Replacing the long-range repulsion in a C₁₂H₁₂ non-Kekulé diradical with one hexagon by a short-range lower bound

The molecule is C₁₂H₁₂, with the SMILES [CH2]c1cc([CH2])cc(C=CC=C)c1. Its 12 carbons, numbered in that order, have one π orbital each, and the 12 bonds are 1–2–3–4–5, 6–7–8–9–10–11, 2–12, 4–6 and 7–12. The Hamiltonian is H = −t Σ hᵢⱼ + U Σ nᵢ↑nᵢ↓ + Σ Vᵢⱼ(nᵢ − 1)(nⱼ − 1), where hᵢⱼ = Σσ (c†ᵢσ cⱼσ + h.c.) hops along a bond. Here t = 2.4 eV and U = 11.13 eV. The geometry is idealized as flat, with bonds of 1.4 Å, regular rings, radial bonds from the rings and 120° angles in the chains; 12–7–8–9, 7–8–9–10 and 8–9–10–11 are trans. The last sum has each pair of atoms once. At r Å apart, Vᵢⱼ is the Mataga–Nishimoto form U/(1 + Ur/14.4) rounded to 0.01 eV, which at the shortest distances gives 5.35 eV at 1.40 Å, 3.87 eV at 2.425 Å and 3.52 eV at 2.80 Å.

E₀ is the lowest energy of this finite Pariser–Parr–Pople model with 12 π electrons. How much of the repulsion can a short-range model keep, while staying below it as an operator?

Bounds are rounded outwards (lower ones down, upper ones up), and the uniform repulsion W is rounded down. Errors come from the printed numbers.

Up to one-body terms the repulsion is ½Σᵢⱼ Vᵢⱼnᵢnⱼ, with Vᵢᵢ = U. Some of its rows are:
atom 1: 11.13, 5.35, 3.87, 2.88, 2.34, 2.62, 2.88, 2.34, 1.95, 1.68, 1.47, 3.87
atom 2: 5.35, 11.13, 5.35, 3.87, 2.88, 3.52, 3.87, 2.88, 2.34, 1.95, 1.68, 5.35
atom 3: 3.87, 5.35, 11.13, 5.35, 3.87, 3.87, 3.52, 2.62, 2.27, 1.87, 1.65, 3.87
atom 4: 2.88, 3.87, 5.35, 11.13, 5.35, 5.35, 3.87, 2.88, 2.62, 2.09, 1.87, 3.52
atom 5: 2.34, 2.88, 3.87, 5.35, 11.13, 3.87, 2.88, 2.34, 2.27, 1.87, 1.74, 2.62
atom 6: 2.62, 3.52, 3.87, 5.35, 3.87, 11.13, 5.35, 3.87, 3.52, 2.62, 2.27, 3.87

Put xᵢ = nᵢ − 1, so that Σxᵢ = 0; all eigenvalues below are on such neutral vectors. If V − W is positive semidefinite on them, dropping ½x·(V − W)x can only lower the energy. This is Onsager's argument, and it leaves the repulsion W and a one-body potential. The simpler model's ground state, tried in the full H, also gives an upper bound. A uniform on-site W can be as large as V's least eigenvalue, 4.544 eV, whose charge pattern is (0.07, −0.38, 0.33, −0.41, 0.08, 0.39, −0.48, 0.21, −0.14, 0.04, −0.03, 0.34). With W = 4.54 eV, the dropped term's mean in H's numerical ground state is spread over V's eigenvectors as follows.

eigenvalue v | ⟨x²⟩ along it | ½(v − 4.54)⟨x²⟩
4.544 | 0.5789 | 0.001
4.899 | 0.4961 | 0.089
5.057 | 0.4502 | 0.116
5.192 | 0.4562 | 0.149
5.879 | 0.4083 | 0.273
6.620 | 0.2517 | 0.262
6.879 | 0.2375 | 0.278
7.439 | 0.1857 | 0.269
10.844 | 0.1250 | 0.394
11.636 | 0.1054 | 0.374
17.113 | 0.0343 | 0.216

A small semidefinite program then chooses, for each of three ranges, a W that is positive semidefinite on neutral vectors and makes that mean nearly least, and V − W ⪰ 0 is checked exactly after rounding. The longest-ranged W is not shown. The table has each entry where some W isn't 0.

atom or pair | V | W on-site | W up to one bond
1 | 11.13 | 7.01 | 7.17
2 | 11.13 | 3.74 | 6.38
3 | 11.13 | 5.58 | 6.22
4 | 11.13 | 3.57 | 6.24
5 | 11.13 | 7.02 | 6.95
6 | 11.13 | 5.45 | 6.37
7 | 11.13 | 3.28 | 6.15
8 | 11.13 | 5.72 | 6.05
9 | 11.13 | 4.32 | 5.22
10 | 11.13 | 4.63 | 6.80
11 | 11.13 | 6.27 | 8.02
12 | 11.13 | 5.77 | 5.96
1–2 | 5.35 | 0 | 1.28
2–3 | 5.35 | 0 | 0.88
2–12 | 5.35 | 0 | 0.87
3–4 | 5.35 | 0 | 0.86
4–5 | 5.35 | 0 | 1.12
4–6 | 5.35 | 0 | 0.90
6–7 | 5.35 | 0 | 0.87
7–8 | 5.35 | 0 | 0.94
7–12 | 5.35 | 0 | 0.79
8–9 | 5.35 | 0 | 0.40
9–10 | 5.35 | 0 | 0.51
10–11 | 5.35 | 0 | 1.84

Each interacting model's energy is certified by Barta's inequality in Lieb's cone of spin-reflection-positive states, in about 16 s. The best determinant found, with Sᶻ = 1, gives −19.031 eV, which is 1.981 eV above the last row's upper bound. Errors are measured from that bound, as shares of this correlation energy.

W | largest eigenvalue of V − W | dropped term's mean in H's state | Σ⟨nᵢ↑nᵢ↓⟩ in the simpler model | E₀ ≥ | E₀ ≤ | lower bound's error
none (Hartree) | 17.11 | 9.978 | degenerate | −34.454 | – | 679%
uniform on-site | 12.57 | 2.421 | 1.95 | −23.759 | −20.624 | 139%
on-site | 12.05 | 1.762 | 1.85 | −23.000 | −20.742 | 100%
up to one bond | 8.95 | 0.807 | 1.76 | −21.875 | −20.949 | 44%
up to two bonds | 5.13 | 0.332 | 1.70 | −21.356 | −21.000 | 17%
all of V | 0.00 | 0.000 | 1.66 | −21.013 | −21.012 | –

Cutting V off in the fluctuations x, while keeping the one-body potential, isn't safe. Taking U alone or U and the bonds' Vᵢⱼ as W leaves least eigenvalues of −6.59 and −8.33 eV in V − W, and gives energies of about −14.402 and −21.130 eV, the first of which is above E₀.